Bottom of the lowest band, from local energies, in a tetragonal lattice with space group P4/nmm

A particle in the infinite continuum has H = −∇² + V, where

V = −C₁ − C₂
C₁ = cos z
C₂ = sin x sin z + sin y sin z

The coordinates are the phases bᵢ·r of the cell's reciprocal basis, so ∇² = ∂x² + ∂y² + 0.75∂z², with energies in units of ħ²b₁²/2m. Reciprocal vectors G = (h, j, l) have integer entries, and |G|² = h² + j² + 0.75l². Bound the least energy E₀, which is measured from V's mean.

Bounds are rounded outwards (lower ones down, upper ones up). Percentages come from the printed numbers.

Term by term V ≥ −(1×1 + 1×2) = −3, and subdividing the cell proves V ≥ v = −2.24. To improve on E₀ ≥ −2.24, write H = (∇ + ∇S)†·(∇ + ∇S) + ε, with S real and periodic. Here ε = V + ∇²S − |∇S|² is the local energy of exp(−S). The first term is nonnegative and annihilates exp(−S), so min ε ≤ E₀ ≤ max ε (Barta).

Build S from C₁ and C₂. Each symmetrized wave C below has −∇²C = tC, so its coefficient in ∇Cᵢ·∇Cⱼ is that in CᵢCⱼ times (tᵢ + tⱼ − t)/2.

wave | t | size at most
C₁ | 0.75 | 1
C₂ | 1.75 | 2
C₃ = sin x sin y | 2 | 1
C₄ = cos 2z | 3 | 1
C₅ = cos 2x + cos 2y | 4 | 2
C₆ = sin x sin 2z + sin y sin 2z | 4 | 2
C₇ = sin x sin y cos 2z | 5 | 1
C₈ = cos 2x cos 2z + cos 2y cos 2z | 7 | 2

C₁² = 1/2 + (1/2) C₄, so |∇C₁|² = 3/8 − (3/8) C₄
C₁C₂ = (1/2) C₆, so ∇C₁·∇C₂ = −(3/8) C₆
C₂² = 1/2 + C₃ − (1/2) C₄ − (1/4) C₅ − C₇ + (1/4) C₈, so |∇C₂|² = 7/8 + (3/4) C₃ − (1/8) C₄ + (1/16) C₅ + (3/4) C₇ − (7/16) C₈

For S = s₁C₁ + s₂C₂, ε has mean −0.375 s₁² − 0.875 s₂², and its terms include C₁ times −1 − 0.75 s₁ and C₂ times −1 − 1.75 s₂.

The coefficients −4/3 and −4/7 would make ∇²S cancel V. Tuned for a term-by-term estimate, S = −0.5 C₂ gives
ε = −0.21875 − C₁ − 0.125 C₂ − 0.1875 C₃ + 0.03125 C₄ − 0.015625 C₅ − 0.1875 C₇ + 0.109375 C₈.
The waves add up to at most 1.9063 in size, so E₀ ≥ −2.126.

Tuned for the true minimum, S = −0.59 C₁ − 0.37 C₂ gives
ε = −0.250325 − 0.5575 C₁ − 0.3525 C₂ − 0.102675 C₃ + 0.14765 C₄ − 0.00855625 C₅ + 0.163725 C₆ − 0.102675 C₇ + 0.05989375 C₈.
At (π/2, π/2, 0), ε ≈ −0.968, and subdivision proves −0.976 ≤ ε ≤ 0.90 everywhere.

Since min ε is concave in S, it can be maximized numerically, and then proved by subdivision. The listed waves join S in order of their terms' sizes in the last ε above. The shortfall is measured from the upper end of −0.64312 ≤ E₀ ≤ −0.64311, which Ritz's method and a Schur complement give in 807 fully symmetric functions (the ground state is positive, so it has that symmetry).

waves in S | rounded coefficients of C₁, C₂ | E₀ ≥ | relative shortfall | time
C₁ and C₂ | −0.59, −0.37 | −0.972 | 51% | 33 ms
+ C₄, C₆ | −0.77, −0.43 | −0.890 | 38% | 0.1 s
+ C₃, C₅, C₇, C₈ | −0.75, −0.47 | −0.721 | 12% | 1.6 s
+ 8 more from the previous row's ε | −0.85, −0.51 | −0.666 | 3.6% | 0.6 s
+ 16 more from the previous row's ε | −0.91, −0.53 | −0.6506 | 1.2% | 1.2 s

Add one wave to C₁ and C₂ and optimize again. C₃ with a rounded coefficient of −0.10 gives E₀ ≥ −0.834 (removing 42% of the shortfall), C₄ with −0.019 gives −0.961 (3.3%), C₅ with 0.012 gives −0.908 (19%), C₆ with 0.025 gives −0.890 (25%), C₇ with −0.021 gives −0.957 (4.6%) and C₈ with 0.0089 gives −0.954 (5.5%).

Second-order perturbation theory gives −1²×(1/2)/0.75 − 1²×(1/2)/1.75 ≈ −0.9524, which is provably too low, by about 48% of |E₀|.